Handy–Bessis bounds for the asymmetric double well x⁸ + 5x⁵ − 6x⁴ + x³ − 8x²

A particle on the whole line has H = ½p² + V, with V = x⁸ + 5x⁵ − 6x⁴ + x³ − 8x² and ħ = m = 1. V has a local minimum of −80.2 at x ≈ −1.75; a local minimum of −7.10 at x ≈ 1.05; a local maximum of 0 at x = 0. Bound the lowest level, E₀.

Bounds, including derived ones, are rounded outwards (lower ones down, upper ones up). Widths come from the printed numbers.

The lowest state has no node, so μₜ = ∫xᵗψ dx are the moments of a positive measure. For a test function h, (H − E)h = R with
  R = −0.5h″ + (x⁸ + 5x⁵ − 6x⁴ + x³ − 8x² − E)h.
At E = E₀, ∫Rψ dx = 0. Taking h = xᵗ gives
  μₜ₊₈ + 5μₜ₊₅ − 6μₜ₊₄ + μₜ₊₃ − 8μₜ₊₂ − Eμₜ − 0.5t(t − 1)μₜ₋₂ = 0
With μ₀ = 1, in terms of E, μ₁, μ₂, μ₃, μ₄, μ₅, μ₆ and μ₇,
  μ₈ = E + 8μ₂ − μ₃ + 6μ₄ − 5μ₅
  μ₉ = Eμ₁ + 8μ₃ − μ₄ + 6μ₅ − 5μ₆
  μ₁₀ = 1 + Eμ₂ + 8μ₄ − μ₅ + 6μ₆ − 5μ₇
  μ₁₁ = −5E + 3μ₁ − 40μ₂ + 5μ₃ + Eμ₃ − 30μ₄ + 33μ₅ − μ₆ + 6μ₇

Their Hankel matrix must be positive. For instance,
  μ₆μ₈ − μ₇² = Eμ₆ + 8μ₂μ₆ − μ₃μ₆ + 6μ₄μ₆ − 5μ₅μ₆ − μ₇² ≥ 0
Where that fails, some h has R > 0, which the integral above forbids at E₀. At E = −75,
  h = x⁴ + 7x³ + 18x² + 20.15x + 8.34
  h″ = 12x² + 42x + 36
  R = x¹² + 7x¹¹ + 18x¹⁰ + 25.15x⁹ + 37.34x⁸ + 49x⁷ − 8.25x⁶ − 117.2x⁵ − 98.89x⁴ + 372.14x³ + 1277.28x² + 1490.25x + 607.5
R is positive, with minimum 0.030 at x ≈ −1.74. As h > 0 too, the local energy E + R/h exceeds E, and E₀ > −75 (Barta).
At E = −62,
  h = x⁸ + 10x⁷ + 41x⁶ + 88x⁵ + 103.9x⁴ + 63.63x³ + 16x² + 1.152x + 0.9394
  h″ = 56x⁶ + 420x⁵ + 1230x⁴ + 1760x³ + 1246.8x² + 381.78x + 32
  R = x¹⁶ + 10x¹⁵ + 41x¹⁴ + 93x¹³ + 147.9x¹² + 209.63x¹¹ + 212x¹⁰ − 46.348x⁹ − 482.3106x⁸ − 281.88x⁷ + 1656.19x⁶ + 4750.745x⁵ + 5694.3156x⁴ + 3056.7834x³ + 361.0848x² − 119.466x + 42.2428
R is positive, with minimum 0.0023 at x ≈ −1.56. Here h changes sign at x ≈ −2.06 and −1.38. Kept only where h < 0, so that hR < 0, the test function is a trial state of energy below E, so E₀ < −62.
The table has the best bounds found as more moments are used, each with an exactly checked h. Diagonalization guides the search for E. The interval's width is relative to the first excitation energy, E₁ − E₀ ≈ 24.7.

moments up to | matrix size | E₀ | width | seconds
x⁸ | 5 | ≥ −81 | — | 0.02
x¹⁰ | 6 | ≥ −81 | — | 0.02
x¹² | 7 | ≥ −73 | — | 0.03
x¹⁴ | 8 | [−70.9, −53] | 0.72 | 0.04
x¹⁶ | 9 | [−69.4, −63.6] | 0.23 | 0.04
x²⁰ | 11 | [−67.3, −65.8] | 0.061 | 0.06
x²⁴ | 13 | [−66.59, −66.22] | 0.015 | 0.09
x²⁸ | 15 | [−66.54, −66.443] | 0.0039 | 0.1
x³² | 17 | [−66.483, −66.455] | 0.0011 | 0.2
x⁴⁰ | 21 | [−66.4745, −66.4726] | 7.7×10⁻⁵ | 0.5

Any positive factor may multiply both the measure and the test function, which changes the recursion. With moments up to x²⁰, and factors scaled to the diagonalized state's size:

factor | E₀ | width
exp(−0.04x²) | [−67.3, −65.7] | 0.065
exp(−0.1x²) | [−67.2, −65.6] | 0.065
exp(−0.2x²) | [−67.1, −65.5] | 0.065
exp(−0.006x⁴) | [−67.2, −65.8] | 0.057
exp(−0.015x⁴) | [−67.2, −65.7] | 0.061
exp(−0.04x⁴) | [−66.93, −65.7] | 0.050

With the factor exp(−0.04x⁴),
  R = −0.5h″ + 0.16x³h′ + (x⁸ − 0.0128x⁶ + 5x⁵ − 6x⁴ + x³ − 7.76x² − E)h
  μₜ₊₈ − 0.0128μₜ₊₆ + 5μₜ₊₅ − 6μₜ₊₄ + μₜ₊₃ + 0.08(2t − 97)μₜ₊₂ − Eμₜ − 0.5t(t − 1)μₜ₋₂ = 0
At E = −71,
  h = x⁶ + 8x⁵ + 26x⁴ + 44.5x³ + 43.4x² + 23.76x + 5.95
  h′ = 6x⁵ + 40x⁴ + 104x³ + 133.5x² + 86.8x + 23.76
  h″ = 30x⁴ + 160x³ + 312x² + 267x + 86.8
  R = x¹⁴ + 8x¹³ + 25.9872x¹² + 49.3976x¹¹ + 77.0672x¹⁰ + 106.1904x⁹ + 73.09448x⁸ − 79.984128x⁷ − 211.29616x⁶ + 174.63x⁵ + 1496.164x⁴ + 2904.874x³ + 2879.228x² + 1553.46x + 379.05
R is positive, with minimum 0.0027 at x ≈ −1.75. Also h > 0, so E₀ > −71.
At E = −64,
  h = x⁸ + 12x⁷ + 62.2x⁶ + 182x⁵ + 329.15x⁴ + 377.31x³ + 268.23x² + 108.3775x + 19.1137
  h′ = 8x⁷ + 84x⁶ + 373.2x⁵ + 910x⁴ + 1316.6x³ + 1131.93x² + 536.46x + 108.3775
  h″ = 56x⁶ + 504x⁵ + 1866x⁴ + 3640x³ + 3949.8x² + 2263.86x + 536.46
  R = x¹⁶ + 12x¹⁵ + 62.1872x¹⁴ + 186.8464x¹³ + 382.35384x¹² + 614.9804x¹¹ + 806.33688x¹⁰ + 639.817932x⁹ − 249.629644x⁸ − 1093.667232x⁷ + 918.82484464x⁶ + 8362.7167x⁵ + 18130.6641x⁴ + 21523.2847x³ + 15043.497688x² + 5804.23x + 955.0468
R is positive, with minimum 2.2×10⁻⁴ at x ≈ −1.87. Here h changes sign at x ≈ −2.06 and −1.32, so E₀ < −64.

moments up to | E₀ with this factor | width | seconds
x⁸ | ≥ −80 | — | 0.01
x¹⁰ | [−80, 1] | 3.3 | 0.03
x¹² | [−73, −0.1] | 3.0 | 0.04
x¹⁴ | [−69.7, −52] | 0.72 | 0.05
x¹⁶ | [−69.3, −64.6] | 0.19 | 0.05
x²⁰ | [−66.93, −65.7] | 0.050 | 0.08
x²⁴ | [−66.61, −66.32] | 0.012 | 0.1
x²⁸ | [−66.518, −66.445] | 0.0030 | 0.2
x³² | [−66.481, −66.461] | 8.1×10⁻⁴ | 0.2
x⁴⁰ | [−66.47401, −66.4728] | 4.9×10⁻⁵ | 0.4

E₀ is concave in the coefficient of x² in V, with slope ⟨x²⟩. The same method gives E₀ ≥ −69.3859 at −9 and E₀ ≥ −63.5795 at −7. The chords to E₀ ≤ −66.4728 at −8 put ⟨x²⟩ in [2.893, 2.914], and diagonalization gives 2.903.

Let E* be the lowest level for V = x⁸ + 2.5x⁵ − 6x⁴ + x³ − 8x². With test functions exp(−0.04x⁴) h,
  R = −0.5h″ + 0.16x³h′ + (x⁸ − 0.0128x⁶ + 2.5x⁵ − 6x⁴ + x³ − 7.76x² − E)h
  μₜ₊₈ − 0.0128μₜ₊₆ + 2.5μₜ₊₅ − 6μₜ₊₄ + μₜ₊₃ + 0.08(2t − 97)μₜ₊₂ − Eμₜ − 0.5t(t − 1)μₜ₋₂ = 0
  μ₈ = (1250E + 9700μ₂ − 1250μ₃ + 7500μ₄ − 3125μ₅ + 16μ₆)/1250
  μ₉ = (1250Eμ₁ + 9500μ₃ − 1250μ₄ + 7500μ₅ − 3125μ₆ + 16μ₇)/1250
At E = −42,
  h = x⁴ + 6.4x³ + 15x² + 15.28x + 5.774
  h′ = 4x³ + 19.2x² + 30x + 15.28
  h″ = 12x² + 38.4x + 30
  R = x¹² + 6.4x¹¹ + 14.9872x¹⁰ + 17.69808x⁹ + 15.582x⁸ − 0.095584x⁷ − 52.5939072x⁶ − 108.837x⁵ − 88.964x⁴ + 158.446x³ + 579.19376x² + 622.56x + 227.508
R is positive, with minimum 0.017 at x ≈ −1.61. Also h > 0, so E* > −42.
At E = −20,
  h = x⁶ + 10x⁵ + 39x⁴ + 75.5x³ + 77x² + 40.3x + 8.83
  h′ = 6x⁵ + 50x⁴ + 156x³ + 226.5x² + 154x + 40.3
  h″ = 30x⁴ + 200x³ + 468x² + 453x + 154
  R = x¹⁴ + 10x¹³ + 38.9872x¹² + 77.872x¹¹ + 95.5008x¹⁰ + 77.8336x⁹ − 34.2056x⁸ − 291.61584x⁷ − 543.543024x⁶ − 492.365x⁵ + 179.44x⁴ + 1112.55x³ + 1237.4792x² + 579.5x + 99.6
R is positive, with minimum 0.025 at x ≈ −1.12. Here h changes sign at x ≈ −1.86 and −1.04, so E* < −20.
Moments up to x⁴⁰ put E* in [−36.3562, −36.3549], and E* − E₀ in [30.11660, 30.11911].